A ground-state bootstrap for a spin-½ chain with XIZ, XYY and X terms

Each site n ∈ ℤ has a spin ½, with Pauli matrices Xₙ, Yₙ, Zₙ, and

H = Σₙ [XₙZₙ₊₂ + 1.5 XₙYₙ₊₁Yₙ₊₂ − 1.5 Xₙ].

Without a trial state, bound ⟨ZₙXₙ₊₁⟩ and the energy per site, e, in every translation-invariant ground state.

Bounds are rounded outwards (lower ones down, upper ones up). Widths and percentages come from the printed bounds.

A ground state is stationary and no local operator A can lower its energy, so ⟨[H, A]⟩ = 0 and ⟨A†[H, A]⟩ ≥ 0. Here

[H, Xₙ] = 2i(Xₙ₋₂Yₙ − 1.5Xₙ₋₂Yₙ₋₁Zₙ − 1.5Xₙ₋₁ZₙYₙ₊₁),
[H, Yₙ] = 2i(−1.5Zₙ − Xₙ₋₂Xₙ + ZₙZₙ₊₂ + 1.5ZₙYₙ₊₁Yₙ₊₂),
[H, Zₙ] = 2i(1.5Yₙ − YₙZₙ₊₂ + 1.5Xₙ₋₂Yₙ₋₁Xₙ + 1.5Xₙ₋₁XₙYₙ₊₁ − 1.5YₙYₙ₊₁Yₙ₊₂).

A semidefinite program over locally translation-invariant density matrices on four spins gives only ⟨ZₙXₙ₊₁⟩ ≥ −0.708. Each line adds one equation, or the real part of one inequality, rescaled and with its strings translated to the origin. It was picked for its gain and brevity, from up to 12 violated ones tried at that step. Its value at the previous optimum and the program's new bound follow. Any last steps that gained almost nothing are left out.
- A = Y₁X₂: ⟨3Z₁X₂ + 3X₁Z₃ − 2X₁Y₂Y₃ − 2Z₁X₂Z₃ + 2X₁X₃X₄⟩ = 0 (was −2.12), and now ⟨ZₙXₙ₊₁⟩ ≥ −0.672.
- A = 2Y₁ + iZ₁ + Y₁X₂: ⟨6X₁ + 4Z₁ + 6X₁X₂ + 2X₁Z₂ + 6Y₁Y₂ − 12X₁Z₃ − 4X₁X₂Z₃ − 12X₁Y₂Y₃ − 3X₁Z₂Z₃ − 4X₁Z₃X₄⟩ ≥ 6 (was 0.98), and now ⟨ZₙXₙ₊₁⟩ ≥ −0.627.
- A = X₁Y₂: ⟨6X₁Z₂ + 2X₁X₂X₃ − 2X₁Z₂Z₄ − 2X₁Y₃Y₄ + 3X₁Y₂Z₃Y₄ − 3X₁Z₂Y₃Y₄⟩ = 0 (was −1.17), and now ⟨ZₙXₙ₊₁⟩ ≥ −0.621.
- A = Y₁ + 2Y₁X₂ + 2iZ₁X₂: ⟨15X₁ + 16Z₁ + 12X₁X₂ + 8X₁Z₂ − 44X₁Z₃ + 8X₁X₂Z₃ − 27X₁Y₂Y₃ − 8X₁Z₃X₄⟩ ≥ 24 (was 21.16), and now ⟨ZₙXₙ₊₁⟩ ≥ −0.616.

Starting afresh from ⟨ZₙXₙ₊₁⟩ ≤ 0.708:
- A = Y₁X₂ + iZ₁X₂: ⟨3X₁ + 2Z₁ − 5X₁Z₃ + 2X₁X₂Z₃ − 3X₁Y₂Y₃⟩ ≥ 3 (was 0.00), and now ⟨ZₙXₙ₊₁⟩ ≤ 0.626.
- A = Y₁X₂: ⟨3Z₁X₂ + 3X₁Z₃ − 2X₁Y₂Y₃ − 2Z₁X₂Z₃ + 2X₁X₃X₄⟩ = 0 (was 0.97), and now ⟨ZₙXₙ₊₁⟩ ≤ 0.608.
- A = Z₁Y₂: ⟨3X₁X₂ + 3Y₁Y₂ − 3Z₁Z₂ − 3Y₁Y₃ − 2X₁Z₂X₃ − 2Y₁Y₂Z₃ + 2Z₁Z₂Z₄ + 3X₁Y₂X₃Y₄ + 3Z₁Z₂Y₃Y₄⟩ = 0 (was −0.50), and now ⟨ZₙXₙ₊₁⟩ ≤ 0.604.

Starting afresh from e ≤ 2.076:
- A = Y₁Y₂ + 3iY₁Z₂: ⟨30X₁ + 6Z₁ − 9X₁X₂ + 9Y₁Y₂ − 31X₁Z₃ + 6X₁X₂Z₃ − 30X₁Y₂Y₃ + 6X₁Z₃X₄⟩ ≥ 9 (was −60.82), and now e ≤ 0.298.
- A = X₁ + 2iY₁ − 2Z₁: ⟨16X₁ + 11Z₁ + 12Y₁Y₂ − 2X₁X₃ − 13X₁Z₃ − 2Z₁Z₃ − 27X₁Y₂Y₃ − 3Z₁Y₂Y₃⟩ ≥ 12 (was 0.57), and now e ≤ 0.171.
- A = Y₁Z₂ + 3iZ₁Z₂: ⟨10X₁ + 2Z₁ − 3X₁X₂ − 7X₁Z₃ − 10X₁Y₂Y₃ + 2X₁X₂Z₄ + 3X₁X₂Y₃Y₄⟩ ≥ 3 (was 0.03), and now e ≤ −0.021.

The state may be averaged over complex conjugation and over the Pauli strings that commute with H, which settles many equations. With the remaining ones that fit the window (for single strings A within it), and the inequalities of all A on k adjacent spins, the bounds are as follows. Widths are those of e, relative to the estimate |e| ≈ 1.99606 from the trial state below.

spins | k | equations | ⟨ZₙXₙ₊₁⟩ | e | width / |e| | time
3 | 1 | 1 | −0.708 to 0.708 | −2.199 to 0.089 | 115% | 0.04 s
4 | 2 | 5 | −0.541 to 0.561 | −2.076 to −0.402 | 84% | 0.08 s
5 | 3 | 22 | −0.258 to −0.126 | −1.9970 to −1.850 | 7.4% | 2 s
6 | 3 | 92 | −0.251 to −0.184 | −1.997 to −1.907 | 4.5% | 25 s

A matrix-product state of bond dimension 32 has ⟨ZₙXₙ₊₁⟩ = −0.2490 and proves e ≤ −1.99606. On five spins:

conditions | ⟨ZₙXₙ₊₁⟩
equations only | −0.618 to 0.618
equations, k = 1 | −0.541 to 0.576
equations, k = 2 | −0.391 to 0.471
equations, k = 3 | −0.258 to −0.126
e ≤ −1.99606 only | −0.283 to −0.214
equations, k = 3, e ≤ −1.99606 | −0.2515 to −0.2451

The interval from commutators, of width 0.132, is 1.9 times wider than the one from the trial energy, of width 0.069. On five spins positivity alone gives e ≥ −2.0000, and commutators raise that to −1.9970, closing about 76% of its gap to −1.99606. Without a trial state, the best bounds are −0.251 ≤ ⟨ZₙXₙ₊₁⟩ ≤ −0.184 and −1.997 ≤ e ≤ −1.907. They come from the first table's row for six spins. The programs' certificates are not printed.